The saturation field of the spin-½ Heisenberg dimerized J₁–J₂ chain

Each cell n ∈ ℤ has spins aₙ and bₙ of length ½ (ħ = 1), and

H = H₀ − h Sᶻ_total, with H₀ = Σₙ [aₙ·bₙ + 0.25 bₙ·aₙ₊₁ + 0.5 (aₙ·aₙ₊₁ + bₙ·bₙ₊₁)].

Bracket h_sat, the least h at which the polarized state is a ground state.

Upper bounds are rounded up, after adding a tiny safety margin.

The polarized state has ⟨H₀⟩ = 1/4 + 0.25 × 1/4 + 2 × 0.5 × 1/4 = 0.5625 per cell. A magnon (one spin lowered by a step) of momentum k costs an eigenvalue of h + T, where the Hermitian matrix T has

T_aa = −1.125 + 0.5 cos k, T_bb = −1.125 + 0.5 cos k, T_ab = 0.5 + 0.125 e^(−ik).

With u = cos k, det(h + T) = h² + uh − 2.25h + 0.25u² − 1.25u + 1. This is h(h − 1.25) at k = 0 and (h − 2)(h − 1.25) at k = π. Over all k, the largest root in h occurs at k = π. Below it a magnon lowers the energy, so h_sat ≥ h₁ = 2, where det(h + T) = 0.25(u + 1)(u + 2).

For each spin let ν = ½ − Sᶻ and β = S⁺. Then, summing the quadratic form over sites, H = const + β†(h + T)β + V, with

V = Σₙ [ν(aₙ)ν(bₙ) + 0.25 ν(bₙ)ν(aₙ₊₁) + 0.5 [ν(aₙ)ν(aₙ₊₁) + ν(bₙ)ν(bₙ₊₁)]].

Every part is nonnegative at h₁, so h_sat = h₁ exactly.

For comparison, H is the sum of the translates of

K = (1/2) (a₁·b₁ + a₂·b₂ + a₁·a₂ + b₁·b₂) + (1/4) b₁·a₂ − h[(1/2) (aᶻ₁ + aᶻ₂ + bᶻ₁ + bᶻ₂)],

whose polarized state lies below all its states with 1, 2, 3 and 4 magnons beyond h ≈ 2.00000, 1.500, 0.667 and 0.000, so h_sat ≤ 2.00001.

With coupling g on aₙ·aₙ₊₁ + bₙ·bₙ₊₁, the cluster a₁…b₃ confirms each h₁ as h_sat to 0.00001:

g | h₁ | reached at
−0.5 | 1.25 | k = 0
0.25 | 1.5 | k = π
0.75 | 2.5 | k = π
1 | 3 | k = π
1.5 | 4 | k = π
2 | 5 | k = π